Particular solutions in a convex triangle

The vertices are A(0, 0), B(6, 3) and C(1, 4), anticlockwise. Enclose the lowest eigenvalues of the continuum −∇² with hard walls.

Bounds are rounded outwards (lower ones down, upper ones up), and the relative error ε is rounded up.

In polar coordinates about a corner, with θ = 0 on the next side and continuous across the polygon, write [ν] = J_ν(1.55r) sin νθ. If ν is a multiple of 180°/angle, this vanishes on both adjacent sides. The sum u of the terms below solves −∇²u = 1.55²u exactly, and is fitted to be small on the walls. Every fit starts from an accurate finite-element estimate of the level.

corner | angle | terms | r, θ at (2, 2.4) | value there
A | 49.40° | 0.11[3.644] + 0.06[7.288] | 3.124, 23.6° | 0.045
B | 37.87° | 0.01[4.752] | 4.045, 19.8° | 0.004
C | 92.73° | 1.96[1.941] − 0.22[3.882] + 0.81[5.824] + 0.44[7.765] | 1.887, 46.0° | 0.949

side | u at its midpoint, corner by corner | proved bound on its size along the side
AB | 0.0145 | 0.016
BC | −0.0019 | 0.0030
CA | −0.00044 | 0.0013

On the disc of radius 1.25 about (2, 2.4), the angular mean of u is 0.998 J₀(1.55r), whose square integrates to 0.998²π×1.25²(J₀² + J₁²), with J₀ = 0.260 and J₁ = 0.580 at the rim. So ‖u‖ ≥ 1.40. Then ε = (wall maximum)√area/‖u‖ ≤ 0.016√10.5/1.40 ≤ 0.038, and Moler–Payne puts a level between 1.55²/(1 ± ε), in [2.31, 2.50]. It is λ₁, since finite elements prove λ₂ ≥ 4.66. Longer sums, with the wavenumber refitted, give:

terms | relative error ε | lower | upper | time
8 | 0.031 | 2.33 | 2.49 | 50 ms
16 | 0.00017 | 2.41014 | 2.41097 | 80 ms
24 | 2.2×10⁻⁵ | 2.41049 | 2.41061 | 0.1 s
32 | 5.1×10⁻⁶ | 2.410538 | 2.410563 | 0.1 s
40 | 1.7×10⁻⁶ | 2.4105463 | 2.4105546 | 0.2 s
48 | 6.8×10⁻⁷ | 2.4105487 | 2.4105521 | 0.2 s

With one corner left out and all 24 terms placed at the others, ε is 0.0011 without C (ν = 1.941), 7.2×10⁻⁶ without B (ν = 4.752) and 5.1×10⁻⁶ without A (ν = 3.644).

Higher levels are enclosed in the same way, and numbered by finite-element bounds on their neighbours.

level | the one before ≤ | the next ≥ | ε, 48 terms | enclosure
2 | 2.42 | 6.27 | 2.8×10⁻⁶ | 4.696924 to 4.696951
3 | 4.70 | 7.80 | 5.6×10⁻⁶ | 6.335472 to 6.335544
4 | 6.34 | 9.44 | 5.0×10⁻⁶ | 7.892382 to 7.892462